Thermal correlation of the spin-½ anisotropic XY antiferromagnet in a field on the ruby lattice at T = 12

The infinite ruby lattice has sites A to F in each cell (x,y). The bonds are A–B, A–C, A–D(−1,0), A–E(0,−1), B–C, B–D, B–F(0,−1), C–E, C–F(−1,0), D–E, D–F, E–F and their translates, where a bare letter means cell 0. Each site has Pauli matrices X, Y, Z, and H is the sum of 2 XᵢXⱼ + YᵢYⱼ over bonds and −3 Zᵢ over sites. Bound ⟨X₁X₂⟩, where spin 1 is on A and spin 2 is on B, in any equilibrium state at temperature T = 12 that has all of H's symmetries.

Bounds are rounded outwards (lower ones down, upper ones up), unless marked "about". Gaps come from the printed numbers.

In equilibrium no local operator a can lower the free energy, which gives the energy–entropy balance ⟨a†[H,a]⟩/T ≥ ⟨a†a⟩ ln(⟨a†a⟩/⟨aa†⟩). The right side is convex, and so at least its tangent (1 + t)⟨a†a⟩ − c⟨aa†⟩ whenever c ≥ eᵗ.

Number the nearby sites 3 = C, 4 = D(−1,0), 5 = E(0,−1), 6 = D, 7 = F(0,−1). Then [H, X₁] = −2iZ₁Y₂ − 2iZ₁Y₃ − 2iZ₁Y₄ − 2iZ₁Y₅ − 6iY₁ and [H, Z₁] = −4iY₁X₂ + 2iX₁Y₂ − 4iY₁X₃ + 2iX₁Y₃ − 4iY₁X₄ + 2iX₁Y₄ − 4iY₁X₅ + 2iX₁Y₅, and so on. Symmetry, with complex conjugation, reduces the averages needed below to m₁ = ⟨X₁X₂⟩, m₂ = ⟨Z₁⟩, m₃ = ⟨Y₁Y₂⟩, m₄ = ⟨Y₁Y₄⟩, m₅ = ⟨X₁X₄⟩, m₆ = ⟨X₂X₄⟩, m₇ = ⟨X₂X₅⟩ and m₈ = ⟨Z₁Z₄⟩. Each inequality is scaled to whole numbers.

For a lower bound:
The positive operator (1 + X₂X₃)(1 + X₁X₃) gives 1 + 3m₁ ≥ 0.
So m₁ ≥ −1/3.

For an upper bound:
a = −iY₂ − X₁Z₂ has ⟨a†a⟩ = 2 + 2m₁, ⟨aa†⟩ = 2 − 2m₁ and ⟨a†[H,a]⟩ = −8 − 24m₁ + 12m₂ − 4m₃ − 8m₄ − 16m₅ − 8m₆ − 8m₇, and with t = 1/2, c = 5/3 gives −1 − 25m₁ + 3m₂ − m₃ − 2m₄ − 4m₅ − 2m₆ − 2m₇ ≥ 0.
The positive operator (1 + X₁X₄)(1 + Y₁Y₄) gives 1 + m₄ + m₅ − m₈ ≥ 0.
The positive operator (1 − Z₄)(1 − Z₁) gives 1 − 2m₂ + m₈ ≥ 0.
The positive operator (1 + X₂X₄)(1 + X₁X₄) gives 1 + m₁ + m₅ + m₆ ≥ 0.
Added with weights 2, 3, 3, 4, these make 8 − 46m₁ − 2m₃ − m₄ − m₅ − 4m₇ ≥ 0. As no m exceeds 1 in size, m₁ ≤ 8/23, about 0.348.

Imposing this for every a on k connected sites, at 12 equally spaced t up to ±1.1, with stationarity and positive density matrices on k + 1 sites, is a semidefinite program. Gaps are relative to the size of the last interval's midpoint, −0.125.
k | shapes of k sites | unknown averages | m₁ ≥ | m₁ ≤ | gap | time
1 | 1 | 7 | −1.000 | 0.985 | 1588% | 0.1 s
2 | 2 | 38 | −0.334 | 0.048 | 306% | 0.4 s
3 | 4 | 311 | −0.203 | −0.046 | 126% | 11 s

At k = 3, the range is [−0.334, 0.914] without the balance inequalities, [−0.315, −0.021] with only the negative t, [−0.204, −0.037] with only the positive t, and [−0.210, −0.045] with four t up to ±0.9. Leaving out stationarity gives [−0.205, −0.036]. At other temperatures, with the t spaced to suit, it is [−0.045, −0.033] at T = 48, [−0.098, −0.049] at T = 24, [−0.309, 0.002] at T = 6 and [−0.321, 0.052] at T = 3.